Consistent marginals for the spin-1 Heisenberg branched chain with biquadratic exchange

Each cell n ∈ ℤ has spins aₙ, bₙ and cₙ of length 1 (ħ = 1), and

H = Σₙ [−aₙ·cₙ − cₙ·aₙ₊₁ + 2 aₙ·bₙ + 0.25 [(aₙ·cₙ)² + (cₙ·aₙ₊₁)²] − 0.5 (aₙ·bₙ)²].

Bound the ground-state energy per cell, e, by requiring a cluster's density matrix to look translation invariant.

Gaps and percentages come from the printed, rounded numbers, unless stated otherwise.

On the consecutive sites a₁, b₁, c₁, a₂, b₂, c₂ (written a₁…c₂), sharing each term equally among its copies gives

K = −(1/2) (a₁·c₁ + a₂·c₂) − c₁·a₂ + a₁·b₁ + a₂·b₂ + (1/8) [(a₁·c₁)² + (a₂·c₂)²] + (1/4) (c₁·a₂)² − (1/4) [(a₁·b₁)² + (a₂·b₂)²],

whose translates add up to H. The lowest sectors of K begin at −5.676 for total spin 0 (15 multiplets), −5.991 for 1 (36) and −6.4431 for 2 (40). So e ≥ −6.444 (bounds are verified and rounded outwards). Averaged over translations, the true state has the same reduced density matrix (marginal) on a₁b₁c₁ and a₂b₂c₂, and minimizing ⟨K⟩ under that condition raises the bound to −6.324. To see what matters, each row below requires one more operator to have the same mean on all its copies in the cluster. Each was picked for its gain and simplicity, from up to 13 tried at that step.

operator | copies' means in the previous optimal density matrix | e ≥ | part of the full gain so far | lost if only this row is dropped (from unrounded values)
aₙ·bₙ | −1.93, −1.75 | −6.357 | 73% | 0.5%
bₙ·cₙ | −0.91, −0.70 | −6.337 | 89% | 7%
(aₙ·bₙ)² | 3.567, 3.489 | −6.328 | 97% | 4%
aₙ·cₙ | 0.718, 0.724 | −6.324 | 100% | 3%

The multipliers of these conditions add terms that cancel between translates. Rounded, they give the certificate

K′ = −1.7 a₁·c₁ + 0.7 a₂·c₂ − c₁·a₂ + 0.6 a₁·b₁ + 1.4 a₂·b₂ + 0.125 (a₁·c₁)² + 0.125 (a₂·c₂)² + 0.25 (c₁·a₂)² − 0.15 (a₁·b₁)² − 0.35 (a₂·b₂)² − 0.85 b₁·c₁ + 0.85 b₂·c₂.

The lowest sectors of K′ begin at −6.306 for total spin 1, −6.325 for 2 and −6.316 for 3. So e ≥ −6.325. The last row's −6.324 uses the multipliers before rounding, in a separate certificate.

Matrix-product states of bond dimension χ give e ≤ −5.775 (χ = 2), −6.3104 (χ = 4), −6.3111 (χ = 8) and −6.3112 (χ = 16 to 32). The best product state found has −4.5000, so the correlation energy is about 1.8112. The table's three lower bounds impose no condition, equal means for the terms of H, and equal marginals. The gap from the third to −6.3112 is given relative to the correlation energy.

best cluster tried of each length | states | no condition | terms of H | marginals | gap | time
c₁…c₂ | 81 | −6.332 | −6.332 | −6.332 | 1.1% | 0.03 s
b₁…c₂ | 243 | −6.332 | −6.332 | −6.332 | 1.1% | 0.06 s
a₁…c₂ | 729 | −6.444 | −6.332 | −6.324 | 0.71% | 0.3 s
a₁…a₃ | 2187 | −6.543 | −6.332 | −6.3172 | 0.33% | 0.8 s
b₁…c₃ | 6561 | −6.322 | −6.3206 | −6.3128 | 0.088% | 6 s

Hence −6.3128 ≤ e ≤ −6.3112. The lower bound comes from the marginals on b₁…c₃, by a separate certificate that is not printed. On b₁…c₃, operators outside H close 83% of the gap left at −6.3206.

uncertified mean | optimum on 6 spins | on 8 | trial state
aₙ·cₙ | 0.722 | 0.707 | 0.704
cₙ·aₙ₊₁ | 0.715 | 0.707 | 0.704
aₙ·bₙ | −1.829 | −1.833 | −1.834
(aₙ·cₙ)² | 1.043 | 1.047 | 1.047
(cₙ·aₙ₊₁)² | 1.045 | 1.046 | 1.047
(aₙ·bₙ)² | 3.501 | 3.512 | 3.515
bₙ·cₙ | −0.811 | −0.787 | −0.785

With coefficient g on O = (aₙ·bₙ)², equal marginals within b₁…c₃ and freshly optimized trial states with χ ≤ 16 give:

g | e ≥ | e ≤ | product state | gap | ⟨O⟩ at the optimum | in the trial state
−0.25 | −5.4493 | −5.4466 | −4.0000 | 0.19% | 3.390 | 3.396
−0.5 | −6.3128 | −6.3112 | −4.5000 | 0.088% | 3.512 | 3.515
−0.75 | −7.20281 | −7.20181 | −5.00000 | 0.045% | 3.604 | 3.606
−1 | −8.11302 | −8.11238 | −5.50000 | 0.024% | 3.675 | 3.676
−1.5 | −9.97662 | −9.97632 | −6.50000 | 0.0086% | 3.772 | 3.772